Twelve impenetrable particles of unequal masses

Point particles of masses 3, 4, 3, 4, 2, 3, 2, 3, 4, 2, 2 and 4 keep that order in a hard box of length 1. H = −Σ(1/mᵢ)∂ᵢ², and ψ vanishes at every contact, so this is a billiard in a 12-simplex. Bound its ground energy E, in units of π².

Bounds are rounded outwards (lower ones down, upper ones up). Percentages come from the printed bounds.

Equal masses m are free fermions with E = 650/m, and adding mass lowers E, so 325/2 ≤ E ≤ 325.

Let s₀, …, s₁₂ be the gaps. Their product φ is positive, and its local energy Hφ/φ, whose minimum is a lower bound (Barta), is 2/(3s₀s₁) + 1/(2s₁s₂) + 2/(3s₂s₃) + 1/(2s₃s₄) + 1/(s₄s₅) + 2/(3s₅s₆) + 1/(s₆s₇) + 2/(3s₇s₈) + 1/(2s₈s₉) + 1/(s₉s₁₀) + 1/(s₁₀s₁₁) + 1/(2s₁₁s₁₂). Apply AM–GM with the weights (8, 4, 7, 4, 8, 5, 7, 6, 5, 7, 7, 7)/75. The resulting monomial is least at s = (8, 12, 11, 11, 12, 13, 12, 13, 11, 12, 14, 14, 7)/150, so π²E ≥ 8×75³/(7⁷·8⁸·11³³·12⁴⁸·13²⁶·14⁴⁹·15⁵·16¹⁶·18⁶·20⁵·21⁷·24⁸·28⁷)^(1/75), or E ≥ 140.2.

Dropping the kinetic energy of every (k + 1)-th particle turns it into a wall that may stand anywhere. A block between walls costs e/length², and by Hölder the blocks together cost at least (Σ∛e)³. Unequal blocks are triangles and tetrahedra, certified by finite elements. Their e and all cube roots are rounded down.

k | frozen particles | blocks' masses and e | cost
1 | 1, 3, 5, 7, 9, 11 | (4) 1/4; (4) 1/4; (3) 1/3; (3) 1/3; (2) 1/2; (4) 1/4 | (0.629 + 0.629 + 0.693 + 0.693 + 0.793 + 0.629)³ ≥ 67.22
1 | 2, 4, 6, 8, 10, 12 | (3) 1/3; (3) 1/3; (2) 1/2; (2) 1/2; (4) 1/4; (2) 1/2 | (0.693 + 0.693 + 0.793 + 0.793 + 0.629 + 0.793)³ ≥ 84.83
2 | 1, 4, 7, 10 | (4, 3) 1.450; (2, 3) 2.062; (3, 4) 1.450; (2, 4) 1.821 | (1.131 + 1.272 + 1.131 + 1.221)³ ≥ 107.5
2 | 2, 5, 8, 11 | (3) 1/3; (3, 4) 1.450; (3, 2) 2.062; (4, 2) 1.821; (4) 1/4 | (0.693 + 1.131 + 1.272 + 1.221 + 0.629)³ ≥ 120.9
2 | 3, 6, 9, 12 | (3, 4) 1.450; (4, 2) 1.821; (2, 3) 2.062; (2, 2) 5/2 | (1.131 + 1.221 + 1.272 + 1.357)³ ≥ 123.5
3 | 1, 5, 9 | (4, 3, 4) 3.835; (3, 2, 3) 5.325; (2, 2, 4) 5.629 | (1.565 + 1.746 + 1.778)³ ≥ 131.7
3 | 2, 6, 10 | (3) 1/3; (3, 4, 2) 5.043; (2, 3, 4) 4.953; (2, 4) 1.821 | (0.693 + 1.714 + 1.704 + 1.221)³ ≥ 151.5
3 | 3, 7, 11 | (3, 4) 1.450; (4, 2, 3) 4.873; (3, 4, 2) 5.043; (4) 1/4 | (1.131 + 1.695 + 1.714 + 0.629)³ ≥ 138.1
3 | 4, 8, 12 | (3, 4, 3) 4.304; (2, 3, 2) 6.265; (4, 2, 2) 5.629 | (1.626 + 1.843 + 1.778)³ ≥ 144.4

Each particle moves in k of its k + 1 rows, so E ≥ 67.22 + 84.83 ≥ 152.0, E ≥ (107.5 + 120.9 + 123.5)/2 ≥ 175.9 and E ≥ (131.7 + 151.5 + 138.1 + 144.4)/3 ≥ 188.5. From above, try Πsᵃ, with a power a for each gap.

gap | adjacent Σ1/m | a | Σ(1/m)/(2a − 1) | mean s
s₀ | 1/3 | 5/4 | 2/9 | 3.5/51 = 0.069
s₁ | 1/3 + 1/4 = 7/12 | 3/2 | 7/24 | 4/51 = 0.078
s₂ | 1/4 + 1/3 = 7/12 | 3/2 | 7/24 | 4/51 = 0.078
s₃ | 1/3 + 1/4 = 7/12 | 3/2 | 7/24 | 4/51 = 0.078
s₄ | 1/4 + 1/2 = 3/4 | 3/2 | 3/8 | 4/51 = 0.078
s₅ | 1/2 + 1/3 = 5/6 | 3/2 | 5/12 | 4/51 = 0.078
s₆ | 1/3 + 1/2 = 5/6 | 3/2 | 5/12 | 4/51 = 0.078
s₇ | 1/2 + 1/3 = 5/6 | 3/2 | 5/12 | 4/51 = 0.078
s₈ | 1/3 + 1/4 = 7/12 | 3/2 | 7/24 | 4/51 = 0.078
s₉ | 1/4 + 1/2 = 3/4 | 3/2 | 3/8 | 4/51 = 0.078
s₁₀ | 1/2 + 1/2 = 1 | 7/4 | 2/5 | 4.5/51 = 0.088
s₁₁ | 1/2 + 1/4 = 3/4 | 3/2 | 3/8 | 4/51 = 0.078
s₁₂ | 1/4 | 1 | 1/4 | 3/51 = 0.059

With Σ(2a + 1) = 51 and the fourth column's sum, Dirichlet's integral gives π²E ≤ 50×49×(1589/360)/4. A polynomial factor improves on it:

degree | terms | E ≤ | excess over 188.5 | time
0 | 1 | 274.0 | 45% | 10 ms
1 | 13 | 270.5 | 44% | 10 ms
2 | 91 | 252.3 | 34% | 30 ms
3 | 455 | 246.7 | 31% | 0.7 s

So 188.5 ≤ E ≤ 246.7, where the lower bound is that of k = 3. The last trial state has the mean gaps (0.062, 0.074, 0.074, 0.075, 0.081, 0.084, 0.084, 0.084, 0.075, 0.081, 0.089, 0.080, 0.057).